Entropy of a four-state model with anisotropic exclusions on the square lattice

Each site of the infinite square lattice is in one of the states a, b, c, d. Neighbours along x must form one of the pairs aa, ab, bc, cd, and neighbours along y may not form the pairs ac, ad, cc or dd, in either order. All allowed configurations have weight 1. Bound κ = lim Z^(1/N), where Z sums these weights on a rectangle of N sites with free boundaries. The entropy per site is ln κ.

Bounds are rounded outwards (lower ones down, upper ones up). Gaps and percentages come from the printed numbers.

Let λₙ and μₙ be the growth factors of Z per row on an open strip and on a cylinder, with rows of n sites along y. Building Z column by column instead uses a matrix S that is symmetric, because the weights are mirror symmetric. Rayleigh's principle for S, with half of a strip as trial vector, gives κ^(n−m) ≥ λₙ/λₘ for odd m < n, and tr Sⁿ gives κⁿ ≤ μₙ for even n (Calkin–Wilf).

Each growth factor is the top eigenvalue of a transfer matrix T. Rows equivalent under spatial symmetry form one class. Entry (i, j) sums the weights of all rows of class j that can follow one of class i. Rows that are forbidden, or that nothing can follow, are left out.

Strip of 1, on a, b, c, d: T = [1 1 0 0; 1 0 1 0; 0 1 0 1; 0 0 1 0] has the characteristic factor x³ − 3x − 1, so λ₁ ≈ 1.8794.
Strip of 2, on aa, ab, bb, bc, cd: T = [1 2 1 0 0; 1 1 0 1 0; 1 0 0 0 0; 0 1 0 1 1; 0 0 0 1 1] maps (59, 47, 20, 33, 17) to (173, 139, 59, 97, 50), so 173/59 ≤ λ₂ ≤ 139/47. Numerically, λ₂ ≈ 2.9449. Closing it changes nothing, so μ₂ = λ₂.
Strip of 3, on aaa, aab, aba, abb, abc, bab, bbb, bbc, bcb, bcd, cbc, cdc, dcd: T = [1 2 1 2 0 1 1 0 0 0 0 0 0; 1 1 1 1 1 0 0 1 0 0 0 0 0; 1 2 0 0 0 1 0 0 1 0 0 0 0; 1 1 0 0 0 0 0 0 0 0 0 0 0; 0 1 0 0 0 1 0 0 1 1 0 0 0; 1 0 1 0 2 0 0 0 0 0 1 0 0; 1 0 0 0 0 0 0 0 0 0 0 0 0; 0 1 0 0 0 0 0 0 0 0 0 0 0; 0 0 1 0 2 0 0 0 0 0 1 1 0; 0 0 0 0 1 0 0 0 0 0 1 1 0; 0 0 0 0 0 1 0 0 1 2 0 0 1; 0 0 0 0 0 0 0 0 1 2 0 0 1; 0 0 0 0 0 0 0 0 0 0 1 1 0] maps (53, 38, 39, 19, 22, 33, 11, 8, 24, 11, 18, 11, 6) to (250, 179, 186, 91, 106, 154, 53, 38, 112, 51, 85, 52, 29), so 51/11 ≤ λ₃ ≤ 29/6. Numerically, λ₃ ≈ 4.7287.
Cylinder of 3, on aaa, aab, abb, bbb, bbc: T = [1 3 3 1 0; 1 2 1 0 1; 1 1 0 0 0; 1 0 0 0 0; 0 1 0 0 0] has the characteristic factor x³ − 2x² − 9x − 5, so μ₃ ≈ 4.3395.
Cylinder of 4, on aaaa, aaab, aabb, abab, abbb, abcb, bbbb, bbbc, bcbc, bcdc, cdcd: T = [1 4 4 2 4 0 1 0 0 0 0; 1 3 2 1 1 1 0 1 0 0 0; 1 2 1 0 0 0 0 0 0 0 0; 1 2 0 1 0 2 0 0 1 0 0; 1 1 0 0 0 0 0 0 0 0 0; 0 1 0 1 0 2 0 0 1 1 0; 1 0 0 0 0 0 0 0 0 0 0; 0 1 0 0 0 0 0 0 0 0 0; 0 0 0 1 0 2 0 0 1 2 1; 0 0 0 0 0 1 0 0 1 2 1; 0 0 0 0 0 0 0 0 1 2 1] maps (130, 87, 49, 65, 30, 37, 18, 12, 28, 14, 9) to (942, 633, 353, 471, 217, 268, 130, 87, 204, 102, 65), so 353/49 ≤ μ₄ ≤ 102/14. Numerically, μ₄ ≈ 7.2529.

Each eigenvalue lies between a Rayleigh quotient and the largest ratio (Tv)ᵢ/vᵢ of a positive vector (Collatz–Wielandt), and what follows uses those enclosures unrounded, or the exact values. The table takes the best m, and gives the least gap so far in ln κ over the entropy, Δ ≈ 0.492 per site. The time at n = 5 includes finding μ₅.
n | m | κ ≥ | κ ≤ | gap/Δ | time
2 | 1 | 1.5669 | 1.7161 | 18% | <0.01 s
3 | 1 | 1.5862 | – | 16% | <0.01 s
4 | 3 | 1.6224 | 1.6411 | 2.3% | <0.01 s
5 | 3 | 1.6264 | – | 1.8% | 0.02 s
6 | 5 | 1.6337 | 1.6365 | 0.35% | 0.06 s
7 | 5 | 1.6343 | – | 0.27% | 0.07 s
8 | 7 | 1.63556 | 1.63597 | 0.051% | 2 s
9 | 7 | 1.63566 | – | 0.039% | 2 s

Parity matters here: μ₃^(1/3) = 1.6311 is below κ. The trial vector may also weight the states a, b, c, d along each side of the strip: (3, 3, 1, 1) lifts λ₂/λ₁ from 1.56692 to 1.63513, and (2, 2, 1, 0) lifts √(λ₅/λ₃) from 1.62642 to 1.63585. Strips and cylinders with rows along x give 1.6328 ≤ κ ≤ 1.6408 up to n = 6.

Altogether 1.63585 ≤ κ ≤ 1.63597, so 0.492162 ≤ ln κ ≤ 0.492236. Averaging each interaction independently, like Pauling, gives κ ≈ 4 × 5/8 × 7/16 = 1.0938, whose logarithm lies 82% of Δ below the lower bound.